Contact wells on a network of wires

(a) A network has the vertices A, B, C, wires of lengths AB = 1 and BC = 1, and two infinite leads at A and one infinite lead at B. A continuous ψ on it has the energy ∫ψ′² − Σgᵢψ(i)², with g = (3, 3, 1/2) at the vertices. Enclose the lowest energy E₀.
(b) As in (a), with g = (3, 3, 3/2).
(c) As in (a), with g = (3, 3, 2).

Bounds are rounded outwards (lower ones down, upper ones up). Gaps and percentages come from the rounded numbers as printed.

(a) At fixed values v on the wells, the least ∫(ψ′² + κ²ψ²) is κv·Mv. A stretch of length L adds coth κL to M's diagonal at both ends and −1/sinh κL between them, and a half-line adds 1. So E₀ ≥ −κ² exactly when κM − diag g ≥ 0, and as no off-diagonal entry is positive it is enough that κ(Mv)ᵢ ≥ gᵢvᵢ for one positive v. Rational e^κ makes M rational.

κ = ln(11/3) gives (coth, 1/sinh) = (65/56, 33/56) for L = 1. With v = (4, 5, 4),
  (543/56) ln(11/3) ≥ 12, as (Mv)₁ = 177/14 − 165/56 = 543/56
  (333/28) ln(11/3) ≥ 15, as (Mv)₂ = −33/14 + 465/28 − 33/14 = 333/28
  (95/56) ln(11/3) ≥ 2, as (Mv)₃ = −165/56 + 65/14 = 95/56
so E₀ ≥ −ln²(11/3) > −1.689.

κ = ln(7/2) gives (coth, 1/sinh) = (53/45, 28/45) for L = 1. Then v = (2, 3, 2) has Mv = (202/45, 341/45, 22/45), and κv·Mv = (404/45 + 341/15 + 44/45) ln(7/2) < 12 + 27 + 2 = Σgv². So E₀ ≤ −ln²(7/2) < −1.569.

So −1.689 ≤ E₀ ≤ −1.569, a gap of 7.6% of |E₀|. Numerically (uncertified) E₀ ≈ −1.5873. On the same scale the lower bound misses it by 6.4%, and the upper by 1.2%.

(b) κ = ln 8 gives (coth, 1/sinh) = (65/63, 16/63) for L = 1. With v = (1, 1, 1),
  (25/9) ln 8 ≥ 3, as (Mv)₁ = 191/63 − 16/63 = 25/9
  (23/9) ln 8 ≥ 3, as (Mv)₂ = −16/63 + 193/63 − 16/63 = 23/9
  (7/9) ln 8 ≥ 3/2, as (Mv)₃ = −16/63 + 65/63 = 7/9
so E₀ ≥ −ln²8 > −4.33.

κ = ln(11/2) gives (coth, 1/sinh) = (125/117, 44/117) for L = 1. With v = (1, 1, 2),
  (35/13) ln(11/2) ≥ 3, as (Mv)₁ = 359/117 − 44/117 = 35/13
  (235/117) ln(11/2) ≥ 3, as (Mv)₂ = −44/117 + 367/117 − 88/117 = 235/117
  (206/117) ln(11/2) ≥ 3, as (Mv)₃ = −44/117 + 250/117 = 206/117
so E₀ ≥ −ln²(11/2) > −2.91.

κ = ln(9/2) gives (coth, 1/sinh) = (85/77, 36/77) for L = 1. Then v = (0, 1, 2) has Mv = (−36/77, 25/11, 134/77), and κv·Mv = (25/11 + 268/77) ln(9/2) < 3 + 6 = Σgv². So E₀ ≤ −ln²(9/2) < −2.26.

So −2.91 ≤ E₀ ≤ −2.26, a gap of 25% of |E₀|. Numerically (uncertified) E₀ ≈ −2.584. On the same scale the lower bounds −4.33 and −2.91 miss it by 68% and 13%, and the upper by 13%.

(c) κ = ln 12 gives (coth, 1/sinh) = (145/143, 24/143) for L = 1. With v = (1, 1, 1),
  (37/13) ln 12 ≥ 3, as (Mv)₁ = 431/143 − 24/143 = 37/13
  (35/13) ln 12 ≥ 3, as (Mv)₂ = −24/143 + 433/143 − 24/143 = 35/13
  (11/13) ln 12 ≥ 2, as (Mv)₃ = −24/143 + 145/143 = 11/13
so E₀ ≥ −ln²12 > −6.18.

κ = ln 8 gives (coth, 1/sinh) = (65/63, 16/63) for L = 1. With v = (1, 1, 4),
  (25/9) ln 8 ≥ 3, as (Mv)₁ = 191/63 − 16/63 = 25/9
  (113/63) ln 8 ≥ 3, as (Mv)₂ = −16/63 + 193/63 − 64/63 = 113/63
  (244/63) ln 8 ≥ 8, as (Mv)₃ = −16/63 + 260/63 = 244/63
so E₀ ≥ −ln²8 > −4.33.

κ = ln 7 gives (coth, 1/sinh) = (25/24, 7/24) for L = 1. Then v = (0, 1, 3) has Mv = (−7/24, 53/24, 17/6), and κv·Mv = (53/24 + 17/2) ln 7 < 3 + 18 = Σgv². So E₀ ≤ −ln²7 < −3.78.

So −4.33 ≤ E₀ ≤ −3.78, a gap of 13% of |E₀|. Numerically (uncertified) E₀ ≈ −4.093. On the same scale the lower bounds −6.18 and −4.33 miss it by 51% and 5.8%, and the upper by 7.6%.